Thermal magnetization of the spin-½ XY ferromagnet in a field on the diamond lattice with two types of bond at T = 6

The infinite diamond lattice has sites A and B in each cell (x,y,z). With a bare letter meaning cell 0, the bonds of type 1 are the translates of A–B and A–B(−1,0,0); those of type 2 are the translates of A–B(0,−1,0) and A–B(0,0,−1). Each site has Pauli matrices X, Y, Z, and H is the sum of −XᵢXⱼ − YᵢYⱼ over bonds of type 1, −(1/2) XᵢXⱼ − (1/2) YᵢYⱼ over bonds of type 2 and −2 Zᵢ over sites. Bound ⟨Z₁⟩, where spin 1 is on A, in any equilibrium state at temperature T = 6 that has all of H's symmetries.

Bounds are rounded outwards (lower ones down, upper ones up), unless marked "about". Gaps come from the printed numbers.

In equilibrium no local operator a can lower the free energy, which gives the energy–entropy balance ⟨a†[H,a]⟩/T ≥ ⟨a†a⟩ ln(⟨a†a⟩/⟨aa†⟩). The right side is convex, and so at least its tangent (1 + t)⟨a†a⟩ − c⟨aa†⟩ whenever c ≥ eᵗ.

Number the nearby sites 2 = B, 3 = B(−1,0,0), 4 = B(0,−1,0), 5 = B(0,0,−1), 6 = A(1,0,0), 7 = A(0,1,0), 8 = A(0,0,1). Then [H, X₁] = 2iZ₁Y₂ + 2iZ₁Y₃ + iZ₁Y₄ + iZ₁Y₅ − 4iY₁ and [H, Z₁] = 2iY₁X₂ − 2iX₁Y₂ + 2iY₁X₃ − 2iX₁Y₃ + iY₁X₄ − iX₁Y₄ + iY₁X₅ − iX₁Y₅, and so on. Symmetry, with complex conjugation, reduces the averages needed below to m₁ = ⟨Z₁⟩, m₂ = ⟨X₁X₂⟩, m₃ = ⟨X₁X₄⟩, m₄ = ⟨Z₁Z₂⟩, m₅ = ⟨X₂X₃⟩, m₆ = ⟨X₂X₄⟩, m₇ = ⟨Z₁X₂X₃⟩ and m₈ = ⟨Z₁X₂X₄⟩. Each inequality is scaled to whole numbers.

For a lower bound:
a = X₂ + iY₂ has ⟨a†a⟩ = 2 − 2m₁, ⟨aa†⟩ = 2 + 2m₁ and ⟨a†[H,a]⟩ = −8 + 8m₁ + 8m₂ + 4m₃, and with t = 0, c = 1 gives −2 + 8m₁ + 2m₂ + m₃ ≥ 0.
a = Z₂ + iX₁Y₂ − iY₁X₂ − Z₁ has ⟨a†a⟩ = 4 + 8m₂ − 4m₄, ⟨aa†⟩ = 4 − 8m₂ − 4m₄ and ⟨a†[H,a]⟩ = 16 + 48m₂ + 16m₃ − 16m₄ + 16m₅ + 16m₆, and with t = 3/2, c = 9/2 gives 4 − 18m₂ + m₃ − 4m₄ + m₅ + m₆ ≥ 0.
Added with weights 9, 1, these make −14 + 72m₁ + 10m₃ − 4m₄ + m₅ + m₆ ≥ 0. As no m exceeds 1 in size, m₁ ≥ −1/36, about −0.028.

For an upper bound:
a = X₂ − iY₂ + X₁ − iY₁ has ⟨a†a⟩ = 4 + 4m₁ + 4m₂, ⟨aa†⟩ = 4 − 4m₁ + 4m₂ and ⟨a†[H,a]⟩ = 16 + 8m₁ + 32m₂ + 8m₃ − 8m₄ − 8m₇ − 8m₈, and with t = 1, c = 11/4 gives 17 − 53m₁ + 25m₂ + 4m₃ − 4m₄ − 4m₇ − 4m₈ ≥ 0.
a = X₂ − iY₂ − X₁ + iY₁ has ⟨a†a⟩ = 4 + 4m₁ − 4m₂, ⟨aa†⟩ = 4 − 4m₁ − 4m₂ and ⟨a†[H,a]⟩ = 16 + 24m₁ + 8m₃ + 8m₄ + 8m₇ + 8m₈, and with t = 3/2, c = 9/2 gives 8 − 18m₁ − 6m₂ + m₃ + m₄ + m₇ + m₈ ≥ 0.
Added with weights 1, 4, these make 49 − 125m₁ + m₂ + 8m₃ ≥ 0. As no m exceeds 1 in size, m₁ ≤ 58/125, about 0.464.

Imposing this for every a on k connected sites, at 12 equally spaced t up to ±1.1, with stationarity and positive density matrices on k + 1 sites, is a semidefinite program. Gaps are relative to the last interval's midpoint, 0.298.
k | shapes of k sites | unknown averages | m₁ ≥ | m₁ ≤ | gap | time
1 | 1 | 5 | −0.088 | 0.473 | 188% | 0.08 s
2 | 2 | 21 | 0.214 | 0.365 | 51% | 0.3 s
3 | 3 | 175 | 0.245 | 0.351 | 36% | 5 s

At k = 3, the range is [−1.000, 1.000] without the balance inequalities, [0.245, 0.609] with only the negative t, [0.201, 0.351] with only the positive t, and [0.242, 0.355] with four t up to ±0.9. Leaving out stationarity changes neither end by as much as 0.001. At other temperatures, with the t spaced to suit, it is [0.079, 0.086] at T = 24, [0.148, 0.176] at T = 12, [0.295, 0.602] at T = 3 and [0.242, 0.790] at T = 3/2.